Is the ground state in a magnetic field rotationally symmetric?

(a) A particle in the plane has H = −∇² − BL + B²r²/4 + v, with L its angular momentum, B = 1 and v = r²/2 + 1/(2r⁴). Let E(m) be its lowest energy with L = m. Without a field the ground state has m = 0. Prove or refute that it still has.
(b) As in (a), with B = 4.
(c) As in (a), with B = 10.

Bounds are rounded outwards (lower ones down, upper ones up). Differences and percentages come from the rounded numbers as printed.

(a) For ψ = rᵐe^(imθ)f(r) with m ≥ 0, f is a radial function in 2m + 2 dimensions with V = v + B²r²/4 − mB, and E(−m) = E(m) + 2mB.

For m = 1, V = 3r²/4 − 1 + 1/(2r⁴). Take f = φ = r³ e^(−3r), so that f′/φ = 3/r − 3. Averaging over the normalized φ², ⟨rⁿ⁺¹⟩/⟨rⁿ⟩ = (n + 10)/6, so ⟨1/r⁴⟩ = 3/7, ⟨1/r²⟩ = 1/2, ⟨1/r⟩ = 2/3 and ⟨r²⟩ = 55/18. Then
  kinetic = ⟨9 − 18/r + 9/r²⟩ = 9 − 12 + 9/2 = 3/2
  potential = ⟨3r²/4 − 1 + 1/(2r⁴)⟩ = 55/24 − 1 + 3/14 = 253/168
and E(1) ≤ 3/2 + 253/168 = 505/168 < 3.01.

For m = 0, V = 3r²/4 + 1/(2r⁴). For real W(r), integrating ‖ψ′ + Wψ‖² by parts gives H = A†A + U, with A = d/dr + W and U = V + div W − W², where div W = W′ + W/r (it is enough to treat ψ that vanish near r = 0). As A†A ≥ 0, E(0) ≥ inf U, and a number lies under U if the difference can be written with no negative term. With W = kr + b/r + a/r², U = (3/4 − k²)r² + 2k − 2bk − 2ak/r − b²/r² − (2ab + a)/r³ + (1/2 − a²)/r⁴, and inf U is largest near a = −0.613, b = −0.659 and k = 0.842. For W = 17r/20 − 7/(10r) − 11/(20r²),
  div W = 17/10 + 11/(20r³) and W² = 289r²/400 − 119/100 − 187/(200r) + 49/(100r²) + 77/(100r³) + 121/(400r⁴)
  U = 11r²/400 + 289/100 + 187/(200r) − 49/(100r²) − 11/(50r³) + 79/(400r⁴)
  r⁴(U − 53/16) = 11r⁶/400 − 169r⁴/400 + 187r³/200 − 49r²/100 − 11r/50 + 79/400 = (r − 1)²[(r − 5/3)²(11r²/400 + 11r/75 + 711/10000) + 7r²/5000 + 31r/6750] + r³/40 + r²/400 ≥ 0
so E(0) ≥ 53/16 > 3.31.

So the claim is false. Uncertified, the levels for m = 0 to 3 are 3.363, 2.960, 3.346 and 3.988. The proved E(0) − E(1) ≥ 3.31 − 3.01 = 0.3 is 74% of the numerical difference.

(b) For m = 3, V = 9r²/2 − 12 + 1/(2r⁴). Take f = φ = e^(−r²), so that f′/φ = −2r. Averaging over the normalized φ², ⟨rⁿ⁺²⟩/⟨rⁿ⟩ = (n + 8)/4, so ⟨1/r⁴⟩ = 2/3 and ⟨r²⟩ = 2. Then
  kinetic = ⟨4r²⟩ = 8
  potential = ⟨9r²/2 − 12 + 1/(2r⁴)⟩ = 9 − 12 + 1/3 = −8/3
and E(3) ≤ 8 − 8/3 = 16/3 < 5.34.

For m = 0, V = 9r²/2 + 1/(2r⁴). With W = ar, U = (9/2 − a²)r² + 2a + 1/(2r⁴), and inf U is largest near a = 1.38. For W = 3r/2,
  div W = 3 and W² = 9r²/4
  U = 9r²/4 + 3 + 1/(2r⁴)
  r⁴(U − 11/2) = 9r⁶/4 − 5r⁴/2 + 1/2 = (9/4)r²(r² − 2/3)² + (1/2)(r² − 1)² ≥ 0
so E(0) ≥ 11/2 = 5.5.

So the claim is false. Uncertified, the levels for m = 0 to 5 are 9.297, 6.497, 5.499, 5.312, 5.395 and 5.567. The proved E(0) − E(3) ≥ 5.5 − 5.34 = 0.16 is 4.0% of the numerical difference.

(c) For m = 5, V = 51r²/2 − 50 + 1/(2r⁴). Take f = φ = e^(−5r²/2), so that f′/φ = −5r. Averaging over the normalized φ², ⟨rⁿ⁺²⟩/⟨rⁿ⟩ = (n + 12)/10, so ⟨1/r⁴⟩ = 5/4 and ⟨r²⟩ = 6/5. Then
  kinetic = ⟨25r²⟩ = 30
  potential = ⟨51r²/2 − 50 + 1/(2r⁴)⟩ = 153/5 − 50 + 5/8 = −751/40
and E(5) ≤ 30 − 751/40 = 449/40 < 11.23.

For m = 0, V = 51r²/2 + 1/(2r⁴). With W = ar, U = (51/2 − a²)r² + 2a + 1/(2r⁴), and inf U is largest near a = 2.64. For W = 3r,
  div W = 6 and W² = 9r²
  U = 33r²/2 + 6 + 1/(2r⁴)
  r⁴(U − 47/3) = 33r⁶/2 − 29r⁴/3 + 1/2 = (r² − 2/5)²(33r²/2 + 13/5) + (14/15)(r² − 3/10)² ≥ 0
so E(0) ≥ 47/3 > 15.66.

So the claim is false. Uncertified, the levels for m = 0 to 5 are 25.395, 17.706, 13.832, 12.165, 11.487 and 11.214. The proved E(0) − E(5) ≥ 15.66 − 11.23 = 4.43 is 31% of the numerical difference.